Delsarte–Yudin and Cohn–Woo three-point bounds for 7 particles on the sphere S³ with the long-range repulsion −r

N = 7 classical particles lie on the unit sphere in ℝ⁴, and r is the chord between two. The energy E sums −r over all 21 pairs, and E₀ is its minimum.

Bounds are rounded outwards (lower ones down, upper ones up). The percentages that pairs and triples leave or close come from the printed bounds.

With t = x·y = 1 − r²/2, a pair has f(t) = −(2 − 2t)^(1/2). The zonal polynomials of S³ are P₁ = t, P₂ = (4t² − 1)/3, P₃ = 2t³ − t, P₄ = (16t⁴ − 12t² + 1)/5, … By the addition theorem, each structure factor S_k = 1 + (2/7) Σ_pairs P_k(t) is a sum of squares. For h = Σ c_k P_k,
E = 24.5 c₀ − 3.5 h(1) + Σ_pairs (f − h) + 3.5 Σ_(k≥1) c_k S_k,
so E₀ ≥ 24.5 c₀ − 3.5 h(1) if h ≤ f and c₁, c₂, … ≥ 0.

Where should h touch f? The uniform moments are ⟨t^j⟩ = 0, 1/4, 0, … If S₁ to S_m vanished, a particle's 6 partners would have Σ t^j = 7⟨t^j⟩ − 1 = −1, 3/4, −1, … up to j = m. Rule m, the Gauss or Radau quadrature for these sums, puts w partners at each root t of a polynomial. As f's derivatives are nonnegative, its Hermite interpolant there is an h ≤ f. Each has c_k ≥ 0, and proves E₀ ≥ 3.5 Σ w f. The last column is the rule's own 1 + Σ w P_(m+1)(t), which no real configuration can make negative. All entries are calculated from the unrounded t and w.
m | polynomial | t (w) | f(t) | lower bound | S_(m+1)
1 | 6t + 1 | −1/6 (6) | −1.528 | −32.079 | −0.78
2 | (t + 1)(20t + 1) | −1 (0.74), −1/20 (5.26) | −2.000, −1.449 | −31.8526 | 0.53
At m = 3, 8t² + 12t + 1 has a root outside (−1, 1). Rule 2 has S₄ = 2.8, S₅ = 0.0035, S₆ = 1.0, S₇ = 0.52, S₈ = 2.3, and nothing negative up to k = 14, so by duality those degrees add nothing.

For an explicit h of degree 2, round the nodes to −1, 0, 0 (doubled where h is tangent). Calculated unrounded and shown to 5 decimals, f's divided differences are
order 0: −2, −1.41421, −1.41421
order 1: 0.58579, 0.70711
order 2: 0.12132
h = −2 + 0.58579(t + 1) + 0.12132(t + 1)t
= −1.41421 + 0.70711t + 0.12132t²
= −1.38388 + 0.70711 P₁ + 0.09099 P₂.
Here f − h = (t + 1)t² f⁽³⁾(ξ)/6 ≥ 0, h(1) = −0.5858 and E₀ ≥ −31.855.

Could real particles follow rule 2? Call its shells A, B. The polynomials ℓ_a = Σ ℓ_ak P_k that are 1 on shell a and 0 on the others are −0.0526 − 1.0526 P₁, 1.0526 + 1.0526 P₁. Sums of their products would be uniform averages, so a pair in shell c, at t, would carry 7 Σ ℓ_ak ℓ_bk P_k(t)/n_k − ℓ_a(1)δ_bc − ℓ_b(1)δ_ac triangles with the other sides a and b, where n_k = 1, 4 counts harmonics. The table uses the unrounded t and ℓ.
ab on c | Gram determinant | count
AA on A | −4 | 0.291
AB on A | −1.103 | −0.554
BB on A | −0.01 | 5.817
AA on B | −1.103 | −0.078
AB on B | −0.01 | 0.814
BB on B | 0.992 | 3.449
The count is negative for AB on A and AA on B. The count is positive, although a negative determinant forbids the triangle, for AA on A, BB on A and AB on B.

For three distinct particles x, y, z let u = x·y, v = x·z, p = y·z − uv and q = (1 − u²)(1 − v²). The zonal polynomials of the azimuths about x become Q₀ = 1, Q₁ = p, Q₂ = (3p² − q)/2, Q₃ = (5p³ − 3pq)/2, Q₄ = (35p⁴ − 30p²q + 3q²)/8, Q₅ = (63p⁵ − 70p³q + 15pq²)/8, … Averaged over triples, M_k[i, j] = 5⟨u^i v^j Q_k⟩ + ⟨u^(i+j) (1 − u²)^k⟩ is positive semidefinite, by the same addition theorem, and the Gram determinant requires q ≥ p². A semidefinite program adds this up to total degree D, and interval arithmetic verifies its bound.
D | moments | nearest shells t (w) with w > 0.06, uncertified | lower bound | seconds
4 | 10 | −1 (0.7), −0.49 (0.4), −0.03 (4.9) | −31.8375 | 0.05
6 | 22 | −0.87 (1), −0.17 (0.9), 2×10⁻⁵ (4.1) | −31.83233 | 0.2
8 | 40 | −1 (0.5), −0.5 (0.9), 0 (4.5) | −31.82811 | 0.4
10 | 66 | −1 (0.5), −0.5 (0.9), 0 (4.5) | no gain | 0.5
12 | 101 | −1 (0.5), −0.5 (0.9), 0 (4.5) | no gain | 0.5

The best of 1000 numerical descents has, numerically, 2 kinds of site (4 + 3). Its pairs lie at t = −1 (×2), −1/2 (×3), 0 (×16), where f = −2.000, −1.732, −1.414. Its verified energy gives −31.82811 ≤ E₀ ≤ −31.82356. Random positions average −28.521, so the correlation energy (the amount that the upper bound saves) is 3.303. Pairs alone leave 0.88% of the correlation energy. Triples close 52.0% of that at D = 4, 69.8% at D = 6, 84.3% at D = 8, 84.3% at D = 10 and 84.3% at D = 12, leaving 0.14%.

At D = 4 the gain over pairs (uncertified) falls to 87% without M₀, under 1% without M₁ and 31% without M₂. It stays above 95% without q ≥ p². At D = 10, S₁ to S₄ are 0, 0.030, 0.68, 2.3 in the relaxed optimum (where 0 means under 10⁻⁴) and 0, 0.048, 0.64, 2.3 in the trial. On the trial, the certificate's slack comes from M₂ (over 99%) and smaller terms (under 1%). No pair's slack can exceed the gap, so interval bounds on it show that a ground state has every r ≥ 1.16.